Does a sum of classical squares stay positive?

(a) On the line, with [x, p] = i, let H be the Weyl-ordered operator with the symbol h = (x²/2 + p² − 1)² + (1/4)x². Prove or refute the claim H ≥ 0, and enclose E₀, the infimum of ⟨H⟩.
(b) As in (a), with h = (3x² + p² − 1)² + (1/4)x².
(c) As in (a), with h = (4x² + p² − 1)² + (1/4)x².

Bounds are rounded outwards (lower ones down, upper ones up). Gaps and percentages come from the rounded numbers as printed.

(a) Expanded, h = x⁴/4 + x²p² + p⁴ − 3x²/4 − 2p² + 1. Weyl ordering turns x²p² into px²p − 1/2. So H = p⁴ + px²p − 2p² + (1/4)x⁴ − (3/4)x² + 1/2.

H is real, so take ψ real. Products are reduced by parts: ∫fψψ′ = −½∫f′ψ², ∫fψ′ψ″ = −½∫f′ψ′² and ∫fψψ″ = ∫(½f″ψ² − fψ′²).

The squares
  ‖ψ″ − (1/2)x²ψ + (21/20)ψ‖² = ⟨p⁴ + px²p − (21/10)p² + (1/4)x⁴ − (21/20)x² + 41/400⟩
  (1/10)‖ψ′ + (13/8)xψ‖² = ⟨(1/10)p² + (169/640)x² − 13/80⟩
  (23/640)‖xψ‖² = ⟨(23/640)x²⟩
add up to ⟨H − 14/25⟩, so E₀ ≥ 14/25 = 0.56.

Mixing xψ′ into the squares does better:
  ‖ψ″ + (1/2)x²ψ + (7/5)xψ′ + (4/5)ψ‖² = ⟨p⁴ + (24/25)px²p − 3p² + (1/4)x⁴ − (13/10)x² + 13/25⟩
  (1/25)‖xψ′ + (1/3)ψ‖² = ⟨(1/25)px²p − 2/225⟩
  ‖ψ′ + (11/15)xψ‖² = ⟨p² + (121/225)x² − 11/15⟩
  (11/900)‖xψ‖² = ⟨(11/900)x²⟩
These add up to ⟨H − 13/18⟩, so E₀ ≥ 13/18 > 0.7222.

The state e^(−3x²/8) has ⟨p⁴⟩ = 27/64, ⟨px²p⟩ = 3/4, ⟨p²⟩ = 3/8, ⟨x⁴⟩ = 4/3 and ⟨x²⟩ = 2/3, so E₀ ≤ 27/64 + 3/4 − 3/4 + 1/3 − 1/2 + 1/2 = 145/192 < 0.7553.

So 0.7222 ≤ E₀ ≤ 0.7553, a gap of 4.4% of |E₀|. Numerically (uncertified) E₀ ≈ 0.75369. On the same scale the lower bounds 0.5600 and 0.7222 miss it by 26% and 4.2%, and the upper by 0.21%. The claim holds here. It can fail: the symbol x²p² gives px²p − 1/2, whose infimum is −1/4.

(b) Expanded, h = 9x⁴ + 6x²p² + p⁴ − 23x²/4 − 2p² + 1. So H = p⁴ + 6px²p − 2p² + 9x⁴ − (23/4)x² − 2.

The squares
  ‖ψ″ − 3x²ψ + (5/3)ψ‖² = ⟨p⁴ + 6px²p − (10/3)p² + 9x⁴ − 10x² − 29/9⟩
  (4/3)‖ψ′ + (7/4)xψ‖² = ⟨(4/3)p² + (49/12)x² − 7/3⟩
  (1/6)‖xψ‖² = ⟨(1/6)x²⟩
add up to ⟨H − 32/9⟩, so E₀ ≥ 32/9 > 3.555.

The state e^(−5x²/6) has ⟨p⁴⟩ = 25/12, ⟨px²p⟩ = 3/4, ⟨p²⟩ = 5/6, ⟨x⁴⟩ = 27/100 and ⟨x²⟩ = 3/10, so E₀ ≤ 25/12 + 9/2 − 5/3 + 243/100 − 69/40 − 2 = 2173/600 < 3.622.

So 3.555 ≤ E₀ ≤ 3.622, a gap of 1.9% of |E₀|. Numerically (uncertified) E₀ ≈ 3.6079. On the same scale the lower bound misses it by 1.5%, and the upper by 0.39%. The claim holds here.

(c) Expanded, h = 16x⁴ + 8x²p² + p⁴ − 31x²/4 − 2p² + 1. So H = p⁴ + 8px²p − 2p² + 16x⁴ − (31/4)x² − 3.

The squares
  ‖ψ″ − 4x²ψ + 2ψ‖² = ⟨p⁴ + 8px²p − 4p² + 16x⁴ − 16x² − 4⟩
  2‖ψ′ + 2xψ‖² = ⟨2p² + 8x² − 4⟩
  (1/4)‖xψ‖² = ⟨(1/4)x²⟩
add up to ⟨H − 5⟩, so E₀ ≥ 5.

The state e^(−x²) has ⟨p⁴⟩ = 3, ⟨px²p⟩ = 3/4, ⟨p²⟩ = 1, ⟨x⁴⟩ = 3/16 and ⟨x²⟩ = 1/4, so E₀ ≤ 3 + 6 − 2 + 3 − 31/16 − 3 = 81/16 = 5.0625.

So 5.0000 ≤ E₀ ≤ 5.0625, a gap of 1.2% of |E₀|. Numerically (uncertified) E₀ ≈ 5.06240. On the same scale the lower bound misses it by 1.2%, and the upper by 0.0020%. The claim holds here.